The monomer–dimer gas on a three-dimensional net with coordination 4, 5 and 6

The infinite net has sites A to E in each cell (r₁,r₂,r₃). The bonds are A–B(1,1,0), A–C, A–D, A–E(1,0,−1), B–C(0,−1,0), B–D(−1,0,0), B–E, B–E(0,0,−1), C–D(0,1,0), C–E, C–E(0,0,−1), D–E and their translates, where a bare letter means cell 0. Dimers cover bonds, no two sharing a site, with activity z = 1/4. Bound the pressure p = lim (ln Z)/N per site.

Bounds are rounded outwards (lower ones down, upper ones up). Gaps and percentages come from the printed numbers.

By Heilmann–Lieb the matching polynomial's roots are real, with squares x ≤ 4(6 − 1) = 20. So p is the mean of g(x) = ½ ln(1 + (1/4)x), whose derivatives alternate in sign. By Godsil, ⟨xᵏ⟩ counts closed walks of length 2k on the tree of self-avoiding paths.

From A or D, the paths of 1, 2, … steps number 4, 16, 66, 244, 916, and the closed walks of 2, 4, … steps 4, 4² + 2×4 + 3 + 5 = 32, 4³ + 2×4×16 + 2×4² + 3² + 5² + 66 = 324, then 3680 and 44640.
From B or C, the paths of 1, 2, … steps number 5, 20, 76, 282, 1074, and the closed walks of 2, 4, … steps 5, 5² + 2×3 + 4 + 2×5 = 45, 5³ + 2×5×20 + 2×3² + 4² + 2×5² + 76 = 485, then 5707 and 70725.
From E, the paths of 1, 2, … steps number 6, 22, 82, 314, 1170, and the closed walks of 2, 4, … steps 6, 6² + 2×3 + 4×4 = 58, 6³ + 2×6×22 + 2×3² + 4×4² + 82 = 644, then 7678 and 95724.
With six rings of 4 bonds per cell, the mean first departs from that on the tree of all non-reversing paths at k = 4: 5300 − 8×6/5 = 26452/5.

For k = 0, 1, …, the moments mₖ = ⟨xᵏ⟩ begin 1, 24/5, 212/5, 2262/5, 26452/5, 326454/5, 4174346/5, 54737378/5. The means of (20 − x)xᵏ begin 76/5, 268/5, 1978/5, 18788/5, 202586/5, 2354734/5.

A Gauss, Radau or Lobatto rule replaces the spectrum by a few weighted nodes with the same moments up to order K, fixing none, one or both ends of x's range as nodes. The others are the roots of a polynomial that is orthogonal under the weight which vanishes at those ends. The rule integrates a Hermite interpolant of g, whose remainder has one sign, so rules with a node at 0 give lower bounds and the others upper bounds.
K = 1: Lobatto gives (19/25) g(0) + (6/25) g(20), so p ≥ 0.215.
   Gauss gives g(24/5), so p ≤ 0.395.
K = 2: Radau gives (121/265) g(0) + (144/265) g(53/6), so p ≥ 0.316.
   Radau gives 0.9227 g(67/19) + (121/1565) g(20) ≈ 0.292 + 0.069, so p ≤ 0.361.
K = 3: Lobatto gives 0.3969 g(0) + 0.5755 g(989/134) + 0.02763 g(20) ≈ 0 + 0.3009 + 0.0248, so p ≥ 0.325.
   Gauss, from the roots of 242x² − 3111x + 4672, gives 0.6735 g(1.736) + 0.3265 g(11.12) ≈ 0.1214 + 0.2171, so p ≤ 0.339.
K = 4: Radau, from the roots of 2336x² − 38826x + 122795, gives 0.2889 g(0) + 0.4921 g(4.249) + 0.21897 g(12.372) ≈ 0 + 0.17809 + 0.15429, so p ≥ 0.3323.
   Radau, from the roots of 19626x² − 224446x + 280675, gives 0.6184 g(1.429) + 0.37188 g(10.007) + 0.009741 g(20) ≈ 0.09445 + 0.23303 + 0.00873, so p ≤ 0.3363.
K = 5: Lobatto, from the roots of 280675x² − 4282596x + 11931541, gives 0.2634 g(0) + 0.47547 g(3.6677) + 0.25771 g(11.591) + 0.003459 g(20) ≈ 0 + 0.15470 + 0.17529 + 0.00310, so p ≥ 0.3330.
   Gauss, from the roots of 177383x³ − 3638880x² + 18202901x − 13333482, gives 0.48665 g(0.88098) + 0.35719 g(6.4934) + 0.156159 g(13.1398) ≈ 0.04843 + 0.17225 + 0.11361, so p ≤ 0.3343.

Gaps are relative to the last row's midpoint, p ≈ 0.334, and some odd K are skipped.
K | p ≥ | p ≤ | gap/p
6 | 0.33369 | 0.33409 | 0.12%
7 | 0.33376 | 0.33390 | 0.042%
8 | 0.333826 | 0.333870 | 0.013%
10 | 0.3338409 | 0.3338459 | 0.0015%
12 | 0.33384256 | 0.33384316 | 0.00018%
13 | 0.33384266 | 0.33384287 | 6.3×10⁻⁵%
These rules and 13 exact moments took 5 s. The Mayer series begins 3/5 − 53/80 + 377/320 − 6613/2560 ≈ −1.468, with growing terms. At K = 8, knowing only x ≤ 40 gives p ≤ 0.333880, and having no ceiling p ≤ 0.333892, which multiply the gap by 1.2 and 1.5.

The covered share of the sites is ρ = ⟨zx/(1 + zx)⟩. Its derivatives in x alternate too, and the rules without the top node are Padé approximants. These are the first few.
ρ ≤ 24z/(5 + 24z) ≤ 0.5455
ρ ≥ 144z/(30 + 265z) ≥ 0.3740
ρ ≤ (5808z + 23360z²)/(1210 + 15555z + 23360z²) ≤ 0.4440
ρ ≥ (56064z + 436592z²)/(11680 + 194130z + 613975z²) ≥ 0.4189
ρ ≤ (4257192z + 49727924z² + 66667410z³)/(886915 + 18194400z + 91014505z² + 66667410z³) ≤ 0.4286
K = 13 gives 0.4259979 ≤ ρ ≤ 0.4260006. The Bethe approximation, which ignores rings, gives p ≈ 0.33373, and that lies 0.034% of p below the lower bound.